The monomer–dimer gas on the triangular lattice with two types of bond

The infinite triangular lattice has sites A, B and C in each cell (r₁,r₂). With a bare letter meaning cell 0, the bonds of type 1 are the translates of A–B(−1,0), A–B(0,−1), A–C, A–C(0,−1), B–C and B–C(1,0); those of type 2 are the translates of A–B, A–C(1,−1) and B–C(1,−1). Dimers cover bonds, no two sharing a site, with activity 3z on type 1 and z on type 2, where z = 1/4. Bound the pressure p = lim (ln Z)/N per site.

Bounds are rounded outwards (lower ones down, upper ones up). Gaps and percentages come from the printed numbers.

By Heilmann–Lieb the matching polynomial's roots are real, with squares x ≤ 4×13 = 52, as a path continues along bonds of total weight at most 13. So p is the mean of g(x) = ½ ln(1 + (1/4)x), whose derivatives alternate in sign. By Godsil, ⟨xᵏ⟩ counts closed walks of length 2k on the tree of self-avoiding paths, each outward step weighted by its activity over z.

From any site, the paths of 1, 2, … steps weigh 14, 158, 1626, 16530, 165954, and the closed walks of 2, 4, … steps 14, 14² + 4×3×11 + 2×13 = 354, 14³ + 2×14×158 + 4×3×11² + 2×13² + 1626 = 10584, then 342810 and 11638044.
With six rings of 3 bonds per cell, of total weight 82, the mean first departs from that on the tree of all non-reversing paths at k = 3: 10748 − 6×82/3 = 10584.

For k = 0, 1, …, the moments mₖ = ⟨xᵏ⟩ begin 1, 14, 354, 10584, 342810, 11638044, 407523312, 14586164208. The means of (52 − x)xᵏ begin 38, 374, 7824, 207558, 6188076, 197654976.

A Gauss, Radau or Lobatto rule replaces the spectrum by a few weighted nodes with the same moments up to order K, fixing none, one or both ends of x's range as nodes. The others are the roots of a polynomial that is orthogonal under the weight which vanishes at those ends. The rule integrates a Hermite interpolant of g, whose remainder has one sign, so rules with a node at 0 give lower bounds and the others upper bounds.
K = 1: Lobatto gives (19/26) g(0) + (7/26) g(52), so p ≥ 0.355.
   Gauss gives g(14), so p ≤ 0.753.
K = 2: Radau gives (79/177) g(0) + (98/177) g(177/7), so p ≥ 0.551.
   Radau gives (722/801) g(187/19) + (79/801) g(52) ≈ 0.5595 + 0.1301, so p ≤ 0.690.
K = 3: Lobatto gives 0.3870 g(0) + 0.5752 g(3912/187) + 0.03782 g(52) ≈ 0 + 0.526 + 0.050, so p ≥ 0.576.
   Gauss, from the roots of 79x² − 2814x + 11430, gives 0.6450 g(4.676) + 0.3550 g(30.94) ≈ 0.250 + 0.385, so p ≤ 0.635.
K = 4: Radau, from the roots of 635x² − 29239x + 259269, gives 0.2882 g(0) + 0.46414 g(11.989) + 0.2477 g(34.06) ≈ 0 + 0.3216 + 0.2790, so p ≥ 0.600.
   Radau, from the roots of 39359x² − 1240257x + 4102929, gives 0.5879 g(3.756) + 0.3975 g(27.76) + 0.01461 g(52) ≈ 0.195 + 0.412 + 0.019, so p ≤ 0.626.
K = 5: Lobatto, from the roots of 455881x² − 19177962x + 148199535, gives 0.26288 g(0) + 0.44317 g(10.20) + 0.28839 g(31.87) + 0.0055560 g(52) ≈ 0 + 0.281 + 0.316 + 0.007, so p ≥ 0.604.
   Gauss, from the roots of 74713x³ − 4206292x² + 57793173x − 110839446, gives 0.4660 g(2.281) + 0.3505 g(18.11) + 0.1835 g(35.91) ≈ 0.105 + 0.300 + 0.211, so p ≤ 0.616.

Gaps are relative to the last row's midpoint, p ≈ 0.611, and K = 9 is skipped.
K | p ≥ | p ≤ | gap/p
6 | 0.6089 | 0.6142 | 0.87%
7 | 0.6096 | 0.6122 | 0.43%
8 | 0.6106 | 0.6119 | 0.21%
10 | 0.61100 | 0.61129 | 0.047%
These rules and 10 exact moments took 0.5 s. The Mayer series begins 7/4 − 177/32 + 441/16 − 171405/1024 ≈ −143.6, with growing terms. Over a range of z, K = 8 gives:
z | p ≥ | p ≤
1/16 | 0.271561 | 0.271569
1/8 | 0.42089 | 0.42103
1/4 | 0.6106 | 0.6119
1/2 | 0.8348 | 0.8409
1 | 1.084 | 1.105
5/2 | 1.440 | 1.496

The covered share of the sites is ρ = ⟨zx/(1 + zx)⟩. Its derivatives in x alternate too, and the rules without the top node are Padé approximants. These are the first few.
ρ ≤ 14z/(1 + 14z) ≤ 0.7778
ρ ≥ 98z/(7 + 177z) ≥ 0.4780
ρ ≤ (1106z + 11430z²)/(79 + 2814z + 11430z²) ≤ 0.6620
ρ ≥ (8890z + 184556z²)/(635 + 29239z + 259269z²) ≥ 0.5696
ρ ≤ (1045982z + 32439686z² + 110839446z³)/(74713 + 4206292z + 57793173z² + 110839446z³) ≤ 0.6215
K = 10 gives 0.6029 ≤ ρ ≤ 0.6049. The Bethe approximation, which ignores rings, gives p ≈ 0.6141, and that lies 0.46% of p above the upper bound.